A ground-state bootstrap for a spin-½ chain with XIX, XZ and Z terms

Each site n ∈ ℤ has a spin ½, with Pauli matrices Xₙ, Yₙ, Zₙ, and

H = Σₙ [XₙXₙ₊₂ + XₙZₙ₊₁ − 1.5 Zₙ].

Without a trial state, bound ⟨ZₙXₙ₊₁⟩ and the energy per site, e, in every translation-invariant ground state.

Bounds are rounded outwards (lower ones down, upper ones up). Widths and percentages come from the printed bounds.

A ground state is stationary and no local operator A can lower its energy, so ⟨[H, A]⟩ = 0 and ⟨A†[H, A]⟩ ≥ 0. Here

[H, Xₙ] = 2i(−1.5Yₙ + Xₙ₋₁Yₙ),
[H, Yₙ] = 2i(1.5Xₙ − Xₙ₋₁Xₙ + ZₙZₙ₊₁ + Xₙ₋₂Zₙ + ZₙXₙ₊₂),
[H, Zₙ] = 2i(−YₙZₙ₊₁ − Xₙ₋₂Yₙ − YₙXₙ₊₂).

A semidefinite program over locally translation-invariant density matrices on four spins gives only ⟨ZₙXₙ₊₁⟩ ≥ −0.708. Each line adds one equation, or the real part of one inequality, rescaled and with its strings translated to the origin. It was picked for its gain and brevity, from up to 12 violated ones tried at that step. Its value at the previous optimum and the program's new bound follow.
- A = 2X₁ + 2iY₁ + iY₁X₂: ⟨2X₁ + 15Z₁ − 13X₁Z₂ + 6Z₁X₂ − 6X₁X₃ − 4X₁X₂X₃ − 4X₁Z₂X₃ − 4X₁X₃X₄⟩ ≥ 12 (was −4.24), and now ⟨ZₙXₙ₊₁⟩ ≥ −0.565.
- A = Z₁Y₂: ⟨3Z₁X₂ + 2X₁Z₂Z₃ − 2Y₁Y₂X₃ + 2Z₁Z₂Z₃ + 2Z₁Z₂X₄ − 2X₁Y₃Y₄⟩ = 0 (was −2.02), and now ⟨ZₙXₙ₊₁⟩ ≥ −0.404.
- A = X₁ + iY₁: ⟨2X₁ + 3Z₁ − 3X₁Z₂ − 2X₁X₃⟩ ≥ 3 (was 2.67), and now ⟨ZₙXₙ₊₁⟩ ≥ −0.344.
- A = X₁Y₂: ⟨2X₁ − 3X₁X₂ + 3Y₁Y₂ − 2X₁X₂Z₃ − 2X₁Y₂Y₃ − 2X₁Z₂Z₃ − 2X₁Z₂X₄⟩ = 0 (was 1.03), and now ⟨ZₙXₙ₊₁⟩ ≥ −0.328.

Starting afresh from ⟨ZₙXₙ₊₁⟩ ≤ 0.708:
- A = Z₁Y₂: ⟨3Z₁X₂ + 2X₁Z₂Z₃ − 2Y₁Y₂X₃ + 2Z₁Z₂Z₃ + 2Z₁Z₂X₄ − 2X₁Y₃Y₄⟩ = 0 (was 2.12), and now ⟨ZₙXₙ₊₁⟩ ≤ 0.689.
- A = 2X₂ + 2X₁X₂ + iY₁X₂: ⟨X₁ + 13Z₁ + 2X₁X₂ − X₁Z₂ − 4Z₁Z₂ − 2X₁X₃ − 2X₁Z₃ − 2Z₁X₃⟩ ≥ 6 (was 3.68), and now ⟨ZₙXₙ₊₁⟩ ≤ 0.538.
- A = 2Y₁ − iZ₁ − 2iZ₁Z₂: ⟨12X₁ − 2Z₁ + 17X₁Z₂ + 8Z₁X₂ + 26X₁X₃ + 8X₁Z₄ + 4X₁Z₂X₃ + 4X₁X₃Z₄⟩ ≤ −8 (was 34.19), and now ⟨ZₙXₙ₊₁⟩ ≤ 0.490.
- A = 2X₁ + 2iY₁ + Z₁: ⟨3X₁ − 8Z₁ − 2X₁X₂ + 13X₁Z₂ − 2Z₁Z₂ + 10X₁X₃ − 2X₁Z₃ − 2Z₁X₃⟩ ≤ −12 (was −7.89), and now ⟨ZₙXₙ₊₁⟩ ≤ 0.441.

Starting afresh from e ≤ 2.192:
- A = 2X₁X₂ + 2iX₁Y₂ − Y₁Y₂: ⟨12X₁ + 39Z₁ − 22X₁Z₂ − 18Z₁Z₂ − 12X₁X₃ − 4X₁Z₃ + 4X₁Z₂X₃ + 8X₁Z₂Z₃ + 4Z₁X₂Z₃ + 4Z₁X₂X₄⟩ ≥ 18 (was −71.27), and now e ≤ 0.265.
- A = X₂ + iY₂ + iZ₁Y₂: ⟨4X₁ + 3Z₁ − 8X₁Z₂ + 6Z₁Z₂ − 12X₁X₃ − 4X₁Z₂X₃ − 4Z₁X₂Z₃ − 4Z₁X₂X₄⟩ ≥ 6 (was −12.79), and now e ≤ −0.495.
- A = X₂ + 2Z₁X₂ + iZ₁Y₂: ⟨3Z₁ − X₁Z₂ + 3Z₁Z₂ − 6X₁X₃ + 2X₁Z₂X₃ + 2X₁X₃Z₄⟩ ≥ 3 (was −2.76), and now e ≤ −0.670.

The state may be averaged over complex conjugation and over the Pauli strings that commute with H, which settles many equations. With the remaining ones that fit the window (for single strings A within it), and the inequalities of all A on k adjacent spins, the bounds are as follows. Widths are those of e, relative to the estimate |e| ≈ 1.77146 from the trial state below.

spins | k | equations | ⟨ZₙXₙ₊₁⟩ | e | width / |e| | time
3 | 1 | 1 | −0.420 to 0.667 | −1.882 to −1.274 | 34% | 0.06 s
4 | 2 | 6 | −0.283 to 0.083 | −1.872 to −1.606 | 15% | 0.1 s
5 | 3 | 28 | −0.225 to −0.006 | −1.7939 to −1.680 | 6.4% | 1 s
6 | 3 | 120 | −0.223 to −0.032 | −1.785 to −1.685 | 5.6% | 33 s

A matrix-product state of bond dimension 32 has ⟨ZₙXₙ₊₁⟩ = −0.1793 and proves e ≤ −1.77146. On five spins:

conditions | ⟨ZₙXₙ₊₁⟩
equations only | −0.540 to 0.582
equations, k = 1 | −0.259 to 0.335
equations, k = 2 | −0.232 to 0.060
equations, k = 3 | −0.225 to −0.006
e ≤ −1.77146 only | −0.284 to −0.030
equations, k = 3, e ≤ −1.77146 | −0.202 to −0.083

On five spins positivity alone gives e ≥ −1.8003, and commutators raise that to −1.7939, closing about 22% of its gap to −1.77146. Without a trial state, the best bounds are −0.223 ≤ ⟨ZₙXₙ₊₁⟩ ≤ −0.032 and −1.785 ≤ e ≤ −1.685. They come from the first table's row for six spins. The programs' certificates are not printed.